Building a superpotential for a harmonic trap with a Gaussian plug in two dimensions, one function at a time

In the continuum in two dimensions, H = −½∇² + V(r) (ħ = 1, unit mass), with V(r) = r²/2 + 20e^(−0.5r²). Bound the lowest level E with m = 0 and with |m| = 1 by factorizing H. Errors are relative to the kinetic energy.

Bounds are rounded outwards (lower ones down, upper ones up). Errors come from the printed numbers, unless stated otherwise.

For m = 0 and any φ(r), let A = d/dr − 1/(2r) + φ. On reduced radial functions H = ½A†A + L, where L = V + ½(φ′ + φ/r − φ²), so E ≥ inf L (Barta), as A†A ≥ 0. If the solution of Au = 0 has a finite norm and energy, it gives the upper bound ⟨L⟩. Maximizing inf L is a convex problem. Of 33 candidate terms, each step adds the one that does best and can be rounded and proved in interval arithmetic, with near ties going to the shorter formula. A few of the others, picked by rank, are compared with it, using unrounded and uncertified optima. The tables give each step's bounds, L at a few radii, and the time to round and prove the lower bound. Errors are measured from the middle of the node count's interval.

1. Alone, r e^(−2r) leaves an error of 189%. Using r instead would make it about the same, and using r/√(100 + r²) instead would make it about the same. With φ = −15r e^(−2r), L = 0.5r² − 15e^(−2r) + 15r e^(−2r) + 20e^(−0.5r²) − 112.5r²e^(−4r) ≥ 4.11, tightest at r ≈ 2.5.
2. Adding 1/√r removes 23% of the error. That gain would be about as large with √(2 + r), 88% with r/(100 + r²) and under 1% with 1/r. With φ = −31r e^(−2r) + 1.2/√r, L = 0.3/r^(3/2) − 0.72/r + 0.5r² − 31e^(−2r) + 37.2√r e^(−2r) + 31r e^(−2r) + 20e^(−0.5r²) − 480.5r²e^(−4r) ≥ 4.355, tightest at r ≈ 2.6. Here u = √r exp(−2.4√r − 7.75e^(−2r) − 15.5r e^(−2r)).
3. Adding r e^(−0.25r²) removes 32% of the error. That gain would be 30% as large with e^(−2r), 8.0% with √r and under 1% with 1/r. With φ = −27r e^(−2r) + 2.1/√r − 2r e^(−0.25r²), L = 0.525/r^(3/2) − 2.205/r + 0.5r² − 2e^(−0.25r²) + 4.2√r e^(−0.25r²) + 0.5r²e^(−0.25r²) − 27e^(−2r) + 56.7√r e^(−2r) + 27r e^(−2r) + 20e^(−0.5r²) − 2r²e^(−0.5r²) − 54r²e^(−r(2 + 0.25r)) − 364.5r²e^(−4r) ≥ 4.613, tightest at r ≈ 2.4.
4. Adding r removes 97% of the error. That gain would be 99.5% as large with r/√(100 + r²). With φ = −19r e^(−2r) + 0.34/√r − 2.58r e^(−0.25r²) + 0.6394r, φ′ = (38r − 19)e^(−2r) − 0.17/r^(3/2) + 1.29(r² − 2)e^(−0.25r²) + 0.6394 and L ≥ 5.142, tightest at r ≈ 2.1 and 3.0.
5. Adding r/(4 + r²) removes 42% of the error. That gain would be 90% as large with r/√(0.25 + r²). With φ = −26.4r e^(−2r) + 2.06/√r − 2r e^(−0.25r²) + 0.781r − 6.63r/(4 + r²), φ′ = 26.4(2r − 1)e^(−2r) − 1.03/r^(3/2) + (r² − 2)e^(−0.25r²) + 0.781 + 6.63(2 + r)(r − 2)/(4 + r²)² and L ≥ 5.15, tightest at r ≈ 2.2 and 3.1.

A validated node count gives 5.160990 < E < 5.160991, with a kinetic energy near 0.555.
step | lower | error | upper | error | L(1) | L(2.1) | L(2.5) | L(3) | L(4) | time
1 | 4.11 | 189% | u ∉ L² | – | 10.57 | 4.55 | 4.12 | 4.79 | 8.02 | 20 ms
2 | 4.355 | 145% | 7.25 | 376% | 8.444 | 5.009 | 4.365 | 4.827 | 7.920 | 30 ms
3 | 4.613 | 99% | 5.972 | 146% | 7.146 | 4.779 | 4.630 | 5.149 | 7.833 | 50 ms
4 | 5.142 | 3.4% | 5.16192 | 0.17% | 5.363 | 5.142 | 5.151 | 5.142 | 5.660 | 0.1 s
5 | 5.15 | 2.0% | 5.16122 | 0.041% | 5.162 | 5.153 | 5.155 | 5.151 | 5.421 | 0.2 s

Refitting without one term multiplies the final unrounded error by 9.4 (r e^(−2r)), 3.7 (1/√r), 23 (r e^(−0.25r²)), 6.0 (r) and 1.9 (r/(4 + r²)). At step 5 the dual optimum (uncertified), the lowest-energy distribution that these terms can't rule out, puts probabilities 0.0002, 0.0094, 0.6033 and 0.3871 at r ≈ 0.0817, 0.937, 2.22 and 3.14. Its ⟨r⟩ ≈ 2.56 and ⟨V⟩ ≈ 4.61 compare with the true 2.56 and 4.61.

For |m| = 1, L = V + ½(φ′ + 3φ/r − φ²).

1. Alone, r leaves an error of 144%. Using r/√(100 + r²) instead would make it about the same, and using r/(100 + r²) instead would make it about the same. With φ = 0.3r, L = 0.6 + 0.455r² + 20e^(−0.5r²) ≥ 4.321, tightest at r ≈ 2.5. Here u = r^(3/2) exp(−0.15r²).
2. Adding r e^(−0.25r²) removes 90% of the error. That gain would be 53% as large with r e^(−0.5r). With φ = 0.79r − 2.62r e^(−0.25r²), L = 1.58 + 0.18795r² − 5.24e^(−0.25r²) + 2.7248r²e^(−0.25r²) + 20e^(−0.5r²) − 3.4322r²e^(−0.5r²) ≥ 5.149, tightest at r ≈ 2.3 and 3.5. Here u = r^(3/2) exp(−0.395r² − 5.24e^(−0.25r²)).
3. Adding r e^(−2r) removes 38% of the error. That gain would be 80% as large with r/(25 + r²). With φ = 0.78r − 2.46r e^(−0.25r²) − 5.7r e^(−2r), L = 1.56 + 0.1958r² − 4.92e^(−0.25r²) + 2.5338r²e^(−0.25r²) − 11.4e^(−2r) + 5.7r e^(−2r) + 4.446r²e^(−2r) + 20e^(−0.5r²) − 3.0258r²e^(−0.5r²) − 14.022r²e^(−r(2 + 0.25r)) − 16.245r²e^(−4r) ≥ 5.186, tightest at r ≈ 2.3 and 3.4.

A validated node count gives 5.24557 < E < 5.24558, with a kinetic energy near 0.640.
step | lower | error | upper | error | L(1) | L(2.1) | L(2.6) | L(3.1) | L(4) | time
1 | 4.321 | 144% | 6.45 | 188% | 13.186 | 4.812 | 4.357 | 5.136 | 7.887 | 4 ms
2 | 5.149 | 15% | 5.277 | 4.9% | 9.858 | 5.195 | 5.173 | 5.175 | 5.278 | 30 ms
3 | 5.186 | 9.3% | 5.2546 | 1.4% | 8.248 | 5.212 | 5.206 | 5.200 | 5.362 | 70 ms

At step 2 the dual optimum (uncertified), the lowest-energy distribution that these terms can't rule out, puts probabilities 0.787 and 0.213 at r ≈ 2.27 and 3.52. Its ⟨r⟩ ≈ 2.54 and ⟨V⟩ ≈ 4.55 compare with the true 2.57 and 4.61.

These factorizations alone put the excitation energy between 0.024 and 0.105.